Moment hierarchy for the mixed-spin (1, 1/2) Heisenberg model on the two-sublattice CdSO₄ net, J = (1, 1)

Spins 1 (A sites) and 1/2 (B sites) sit on the infinite CdSO₄ net (layers of parallel chains, stacked crosswise). Its 3D cell has four sites (A1, A2, B1, B2), and B2(−1,1,0) is B2 shifted by (−1,1,0) cells. Each cell's eight bonds form two symmetry classes:
class 1, J₁ = 1: A1–B2, A1–B2(−1,1,0), A2–B1, A2–B1(−1,−1,0) (making chains)
class 2, J₂ = 1: A1–B1, A1–B1(0,0,1), A2–B2(−1,0,0), A2–B2(−1,0,−1) (making chains)
H = Σ J Sᵢ·Sⱼ counts each bond once, with ħ = 1. Bound the ground-state energy per site, e.

Bounds and proved ranges are rounded outwards (lower ends down, upper ends up). Gaps and percentages come from the printed numbers.

Let c₁, c₂ be the means of ⟨S·S⟩ over each class. Then e = c₁ + c₂. Squares give a first bound. Their four-spin terms cancel by S×S = iS, and an unbonded pair is given its extreme S·S.
Let S be B1's spin, and L₁ the sum over A2, A2(1,1,0) and L₂ the sum over A1, A1(0,0,−1). For U = −5S − 0.5 L₁ − 0.5 L₂ + iS×(L₁ + L₂) and V = 2.5 + S·(L₁ + L₂),
  0 ≤ U†·U + V² = 25 + 18S·L₁ + 18S·L₂ + L₁² + 2L₁·L₂ + L₂².
On average S·L₁ = 2c₁, S·L₂ = 2c₂, L₁² ≤ 6, L₁·L₂ ≤ 4 and L₂² ≤ 6, so 36c₁ + 36c₂ ≥ −45.
Multiplying by 1/36 gives e ≥ −1.2500.

Any state bounds e from above. These repeat a unit along the given cell vectors, perhaps with commuting or disjoint gates on top, so that interval arithmetic can evaluate them on the infinite lattice.
optimized unit | repeated by | e ≤
four unentangled spins | (1,0,0) (0,1,0) (0,0,1) | −1 + 10⁻⁶
four spins with 8 commuting gates exp(−iθSᶻSᶻ), one a bond, in local axes | (1,0,0) (0,1,0) (0,0,1) | −1.1799
one 12-site cluster | (2,−1,0) (1,1,0) (0,0,1) | −1.1064
one 12-site cluster joined by four 3-site gates | (1,1,−1) (1,−1,0) (0,1,1) | −1.1697

The matrix ⟨P†Q⟩ over any list of operators is positive semidefinite in every state. A ground state averaged over symmetries keeps its energy, so entries can be equated under translations and 16 point operations, and many vanish or coincide by spin symmetries and time reversal. Optimizing over the remaining entries, or moments, is a semidefinite program, whose dual certificate is verified in interval arithmetic. Lists are centred on A1 and B1, with 1 included, and reach is the sum of an operator's sites' distances from the centre, in bonds. For example, with A1, B2, B1 as sites 0 to 2, the matrix's real part, summed over components, includes
P \ Q | S₀ | S₁ | S₂ | iS₀×S₁ | iS₀×S₂
S₀ | 2 | c₁ | c₂ | −c₁ | −c₂
S₁ | c₁ | 3/4 | ⟨S₁·S₂⟩ | c₁ | 0
S₂ | c₂ | ⟨S₁·S₂⟩ | 3/4 | 0 | c₂
iS₀×S₁ | −c₁ | c₁ | 0 | 1 − (1/2)c₁ | 2⟨S₁·S₂⟩ − Re⟨(S₀·S₁)(S₀·S₂)⟩
iS₀×S₂ | −c₂ | 0 | c₂ | 2⟨S₁·S₂⟩ − Re⟨(S₀·S₁)(S₀·S₂)⟩ | 1 − (1/2)c₂

rung | operators added (how many at each centre) | moments | e ≥ | relative gap to −1.1799 | uncertified c₁, c₂ | seconds
1 | Sᵢ to reach 1 (5+5) | 8 | −2.4495 | 108% | −1.22, −1.22 | <0.1
2 | Sᵢ to reach 3 (47+47) | 95 | −2.4495 | 108% | −1.22, −1.22 | <0.1
3 | Sᵢ·Sⱼ on bonds to reach 5 (52+52) | 247 | −1.5448 | 31% | −0.77, −0.77 | 0.1
4 | Sᵢ×Sⱼ on bonds to reach 5 (52+52) | 545 | −1.2784 | 8.3% | −0.64, −0.64 | 0.4
5 | rank-2 SᵢSⱼ on bonds to reach 5 (52+52) | 545 | −1.2784 | 8.3% | −0.64, −0.64 | 0.5
6 | products of spins two steps apart to reach 2 (54+54) | 1219 | −1.2157 | 3.0% | −0.61, −0.61 | 2
7 | three-spin products to reach 2 (24+24) | 1308 | −1.2128 | 2.8% | −0.61, −0.61 | 3
8 | Sᵢ to reach 4 (105+105); Sᵢ×Sⱼ on bonds to reach 7 (136+136); three-spin products to reach 5 (120+120) | 4408 | −1.2076 | 2.3% | −0.60, −0.60 | 51
Rank 2 is the symmetric traceless part of the tensor product, and pairs two steps apart get all three products. Three-spin products live on connected triples, as Sᵢ(Sⱼ·Sₖ) and Sᵢ·(Sⱼ×Sₖ). The levels of a four-arm star require 2c₁ + 2c₂ ≥ −2.5, but rungs 1, 2, 3, 4 and 5 have −4.88, −4.88, −3.08, −2.56 and −2.56. Rung 6 has −2.44.

Starting from rung 7's −1.2128, each group of operators is either dropped or extended by one shell, and the extensions' gains were used to choose rung 8:
operators | e ≥ if dropped | next reach (how many) | moments | e ≥ if extended
Sᵢ | −1.2283 | 4 (105+105) | 1770 | −1.2121
Sᵢ·Sⱼ on bonds | −1.2172 | 7 (136+136) | 1785 | −1.2127
Sᵢ×Sⱼ on bonds | −1.2358 | 7 (136+136) | 2244 | −1.2113
rank-2 SᵢSⱼ on bonds | −1.2128 | 7 (136+136) | 2721 | −1.2127
products of spins two steps apart | −1.2213 | not run | – | –
three-spin products | −1.2157 | 3 (72+72) | 1664 | −1.2098
Dropping Sᵢ×Sⱼ on bonds costs most, 0.023 or 70% of that rung's gap. Of the extensions that were run, that of three-spin products gains most, 0.003 or 9.1% of that rung's gap. Adding Sᵢ·Sⱼ on bonds gained 0.9047 at first, but only 0.0044 of that is lost by dropping them now.

Rung 8 raises the −1.2500 worked out above to −1.2076, with a separate certificate that isn't printed. So −1.2076 ≤ e ≤ −1.1799, which is 0.1799 to 0.2076 below the unentangled state's −1. Quantum Monte Carlo on 1536 sites at temperature 1/20 gives an uncertified −1.1958 ± 0.0002, 43% of the way from the lower bound to the upper. Minimizing and maximizing a mean under rung 7 and e ≤ −1.1799 bounds it too.
symmetry-averaged mean | rung 8, uncertified | best trial state | proved range
c₁ | −0.603 | −0.590 | −0.684 to −0.495
c₂ | −0.604 | −0.590 | −0.685 to −0.495
S·S on A1–A2 (2 steps) | 0.909 | not run | 0.754 to 0.979
S·S on A1–A1(0,0,1) (2 steps) | 0.910 | not run | 0.590 to 0.991
S·S on A1–B2(−1,0,0) (3 steps) | −0.410 | not run | −0.561 to −0.201
S·S on A1–B1(1,0,0) (3 steps) | −0.407 | not run | −0.518 to −0.225
S·S on A1–A1(1,0,0) (4 steps) | 0.902 | not run | not run

At other values of J₂, rung 7 and a state with commuting gates, its repeating unit and angles chosen afresh for each row, give these bounds, beside the rung's uncertified means:
J₂ | e ≥ | e ≤ | relative gap | c₁ | c₂ | S·S on A1–A2
0.25 | −0.8181 | −0.7879 | 3.8% | −0.72 | −0.40 | 0.83
0.5 | −0.9320 | −0.9044 | 3.1% | −0.68 | −0.50 | 0.89
0.75 | −1.0660 | −1.0366 | 2.8% | −0.64 | −0.56 | 0.91
1.25 | −1.3681 | −1.3307 | 2.8% | −0.57 | −0.63 | 0.92
1.5 | −1.5295 | −1.4867 | 2.9% | −0.55 | −0.66 | 0.91
2 | −1.8641 | −1.8088 | 3.1% | −0.50 | −0.68 | 0.89